Two unequal rooms joined by one door

The hard box 0 < x < 12, 0 < y < 10 has a thin hard wall at x = 8, open for 0 < y < 5. Bound the lowest levels of the continuum −∇².

Bounds, including those on the lowest level's shift, are rounded outwards (lower ones down, upper ones up). Gaps, percentages and the shift come from the printed numbers.

Without the wall, the first levels are 61π²/3600 = 0.1672 and 17π²/450 = 0.3729. With the door shut, the first is 41π²/1600 = 0.25291. At energy E, the mode sin qy with q = mπ/10 has κ = √(q² − E), and with unit value at the wall and zero at both ends, its slope drops there by D = κ(coth 8κ + coth 4κ).

Weinstein's method lowers the levels by relaxing ψ = 0 on the wall to the single condition ∫gψ dy = 0. Take g = 12 on (5, 5.25) and 1 on (5.25, 10), so that G = ∫g sin qy dy = [12 cos(5q) − 11 cos(21q/4) − cos(10q)]/q. At E = 0.225:

m | κ | D | G | G²/D ≤
1 | 0.3554i | −1.102 | 5.930 | −31.91
2 | 0.41205 | 0.8569 | −3.3986 | 13.48
3 | 0.8144 | 1.631 | −1.664 | 1.70
4 | 1.164 | 2.328 | 0.428 | 0.08
5 | 1.4975 | 2.995 | 3.316 | 3.68
6 | 1.8243 | 3.649 | −1.697 | 0.79
7 | 2.1473 | 4.295 | −2.159 | 1.09
8 | 2.468 | 4.936 | 0.836 | 0.15
9 | 2.7874 | 5.575 | 2.880 | 1.49
10 | 3.1056 | 6.211 | −1.662 | 0.45

The later terms add at most 7.62, for a total of at most −1.38. A negative total means that the constraint removes the one level below E, so λ₁ ≥ 0.225. From above, let ψ solve −∇²ψ = Eψ in each room. Across the door it is piecewise linear, with 0 at the ends and 3 at 2.5 and 2 at 4.5. Its transform is F = [17/10 sin(5q/2) + 7/2 sin(9q/2) − 4 sin(5q)]/q². At E = 0.232:

m | κ | D | F | F²D ≤
1 | 0.365108i | −1.5867 | 6.6770 | −70.73
2 | 0.40347 | 0.8415 | 7.046 | 41.78
3 | 0.8101 | 1.6227 | 2.3457 | 8.93
4 | 1.161 | 2.322 | −1.303 | 3.95
5 | 1.495 | 2.990 | −1.105 | 3.66
6 | 1.8224 | 3.645 | 0.318 | 0.37
7 | 2.1457 | 4.291 | 0.250 | 0.27
8 | 2.4667 | 4.933 | −0.527 | 1.38
9 | 2.786 | 5.572 | −0.2815 | 0.45
10 | 3.1044 | 6.209 | 0.527 | 1.73

The later terms add at most 6.80, for a total of at most −1.41. This has the sign of ∫|∇ψ|² − Eψ², so λ₁ ≤ 0.232. With several functions of each kind the sums become matrices, whose negative eigenvalues count the levels. The first row below starts afresh, with a constant g on each piece of wall and a single hat function in each door, and later rows subdivide these, most finely near the wall's tips. Levels that the first row already fixes to within 0.05% are left out.

functions g, ψ | λ₁ | λ₂ | λ₃ | λ₅ | λ₁'s gap/shift | time
1, 1 | 0.217 to 0.237 | 0.410 to 0.467 | 0.561 to 0.582 | 0.843 to 0.873 | 88% | 0.1 s
4, 3 | 0.2293 to 0.2313 | 0.4432 to 0.4510 | 0.5701 to 0.5725 | 0.856 to 0.869 | 8.8% | 0.1 s
8, 7 | 0.22996 to 0.23032 | 0.4450 to 0.4464 | 0.5711 to 0.5716 | 0.8606 to 0.8620 | 1.6% | 0.2 s
16, 15 | 0.230098 to 0.230141 | 0.4454 to 0.4457 | 0.5713 to 0.5714 | 0.8610 to 0.8613 | 0.19% | 0.3 s

The shift of λ₁ from the shut room is 0.02276 to 0.02282, and the table divides by the first. That is 27% of what removing the wall would give, with 50% of it open.